Two qubits, and two modes with rotating-wave and transverse coupling

With Pauli matrices X, Y, Z and untruncated oscillators a and b, in units of a's quantum,
H = Z₁ + Z₂ + a†a + 0.5b†b + [(0.5(X₁ + X₂) − 0.5i(Y₁ + Y₂))a† + h.c.] + 0.3X₂(b + b†).
Bound the ground energy E from below, by sums of squares and by constraints on the ground state's moments.

Bounds are rounded outwards (lower ones down, upper ones up). Gaps and percentages come from the printed numbers, unless stated otherwise.

H is real and commutes with Z₁Z₂(−1)^(a†a + b†b). A Ritz state with up to 10 quanta gives E ≤ −2.08095736, which is S ≈ 0.0810 below the uncoupled level at −2.000. Dropping the squares A†A with A = 0.5(X₁ + X₂) − 0.5i(Y₁ + Y₂) + a and 0.5A†A with A = 0.6X₂ + b leaves −1.18 + 0.5(Z₁ + Z₂) − 0.5(X₁X₂ + Y₁Y₂), so E ≥ −2.1800, a gap of 1.2 S.

Any other squares A†A may be dropped too, if what remains acts on the qubits alone. Letting A combine a, a†, b, b† and qubit operators of the same symmetry gives −2.1172, closing 63% of that gap. Further terms in A, the best pair first, with the runners-up in brackets:
Z₂a and Z₂a†: −2.0886, 92% closed (in their place, the pair with Z₁Z₂a would reach about −2.0888 and that with Z₂b −2.0922).
Z₁Z₂b and Z₁Z₂b†: −2.0834, 98% closed (in their place, the pair with Z₁b would reach about −2.0839 and that with Y₁Y₂b −2.0853).
Z₁b and Z₁b†: −2.0829, 98% closed (in their place, the pair with X₁X₂b would reach about −2.0830 and that with Z₂b −2.0831).

Pruned and rounded, such a certificate is H = R + Σ Qᵢⱼvᵢ†vⱼ, with Q positive semidefinite and given by its lower triangle:
v = (iY₁, X₂, iY₂, X₁Z₂, iY₁Z₂, b, b†, Z₂a, Z₂a†),
Q = [0.008; −0.012, 0.548; 0.002, −0.486, 0.499; −0.014, −0.008, 0.014, 0.513; 0.015, 0.012, −0.033, −0.499, 0.491; −0.004, 0.235, −0.064, −0.019, −0.016, 0.488; −0.004, 0.065, −0.064, 0.019, −0.016, 0, 0.012; −0.005, −0.469, 0.507, 0.496, −0.508, −0.003, −0.051, 0.99; −0.005, 0.031, −0.007, 0.004, −0.008, 0.051, 0.003, 0, 0.01].
Expanding reproduces H's terms with oscillators, for example:
X₁a: 0.496 + 0.004 = 0.5
iY₁a: 0.508 − 0.008 = 0.5
X₂a: 0.507 − 0.007 = 0.5
iY₂a: 0.469 + 0.031 = 0.5
X₂b: 0.235 + 0.065 = 0.3
a†a: 0.99 + 0.01 = 1
b†b: 0.488 + 0.012 = 0.5
iY₁b: 0.004 − 0.004 = 0
iY₂b: 0.064 − 0.064 = 0
iY₁Z₂a: 0.005 − 0.005 = 0
What remains is R = −2.081 + 0.002(Z₁ − Z₂) − 0.028(X₁X₂ + Y₁Y₂ + Z₁Z₂), whose lowest eigenvalue gives E ≥ −2.11. This short version closes 71% of the first gap.

Allowing every A that is linear in the oscillators is the same as minimizing ⟨H⟩ over moments of degree 2 with all ⟨A†A⟩ ≥ 0, and gives −2.08109. An eigenstate also has ⟨[H, O]⟩ = 0, which that optimum violates. Of the most violated cases, these four gain most, with shares from unrounded bounds:
[H, X₁a] = −0.5 − 0.5Z₁ − 0.5X₁X₂ + 0.5iX₁Y₂ − X₁a + 2iY₁a + Z₁a² − Z₁a†a has the mean 0.0013. Imposed alone, it closes under 1% of what is left.
[H, X₁Z₂a] = −0.5Z₂ + 0.5(X₁X₂ − Z₁Z₂) − 0.5iX₁Y₂ − X₁Z₂a + 2iY₁Z₂a − X₁X₂a² + X₁X₂a†a + Z₁Z₂a² − Z₁Z₂a†a − i(X₁Y₂a² + X₁Y₂a†a) − 0.6i(X₁Y₂ab + X₁Y₂b†a) has the mean −0.0015. Imposed alone, it closes under 1% of what is left.
[H, X₂b] = −0.3 − 0.5X₂b + 2iY₂b + Z₂ab − Z₂a†b has the mean 5.9e-4. Imposed alone, it closes under 1% of what is left.
[H, iY₂b] = −0.3Z₂ + 2X₂b − 0.5iY₂b − Z₂ab − Z₂a†b − 0.6(Z₂b² + Z₂b†b) has the mean 9.0e-4. Imposed alone, it closes under 1% of what is left.
A ground state has ⟨O†[H, O]⟩ ≥ 0 as well, since O cannot lower its energy. The cases that limit the fourth moments are
O = a²: ⟨X₁a†²a + X₂a†²a − i(Y₁a†²a + Y₂a†²a) + 2a†²a²⟩ ≤ 0.
O = ab: ⟨0.3X₂a†b†a + 0.5(X₁a†b†b + X₂a†b†b) − 0.5i(Y₁a†b†b + Y₂a†b†b) + 1.5a†b†ab⟩ ≤ 0.
O = b²: ⟨0.6X₂b†²b + b†²b²⟩ ≤ 0.

In the table O runs over the products whose commutator fits the degree, and ⟨Oᵢ†[H, Oⱼ]⟩ is a positive matrix.
constraints | moments | lower bound | gap/S | time
degree 2: squares | 65 | −2.08109 | 0.0016 | 20 ms
and [H, O] | 65 | −2.081034 | 9.5e-4 | 20 ms
and O†[H, O] | 65 | −2.081034 | 9.5e-4 | 40 ms
degree 4: squares alone | 291 | −2.08109 | 0.0016 | 0.2 s
and O†[H, O] for O = a², ab, b² | 291 | −2.0809648 | 9.2e-5 | 0.2 s
and [H, O] | 291 | −2.0809597 | 2.9e-5 | 0.3 s
and O†[H, O] | 291 | −2.08095737* | 1.2e-7 | 0.9 s
*Proved, but the solver was too inaccurate to tell whether these constraints give more.
Squares of degree 4 alone gain nothing, as their quartic terms cannot cancel. The solver's residuals are bounded with the ground state's ‖aᵏψ‖ ≤ 2ᵏ and ‖bᵏψ‖ ≤ 0.6ᵏ, which follow from taking those powers for O. Maximizing ⟨H⟩ under the last row's constraints gives E ≤ −2.0729 with no trial state.

With ⟨H⟩ held below the Ritz bound, the sixth row encloses these moments of the equal mixture of ground states:
moment | first row's optimum (uncertified) | proved
⟨Z₁⟩ | −0.694 | [−0.6936, −0.6934]
⟨Z₂⟩ | −0.615 | [−0.6155, −0.6152]
⟨X₁a⟩ | −0.355 | [−0.3547, −0.3544]
⟨iY₁a⟩ | −0.268 | [−0.2686, −0.2684]
⟨X₂a⟩ | −0.413 | [−0.4126, −0.4123]
⟨iY₂a⟩ | −0.269 | [−0.2693, −0.2691]
⟨X₂b⟩ | −0.300 | [−0.2992, −0.2990]
⟨a²⟩ | 0.116 | [0.1145, 0.1148]
⟨a†a⟩ | 0.641 | [0.6405, 0.6408]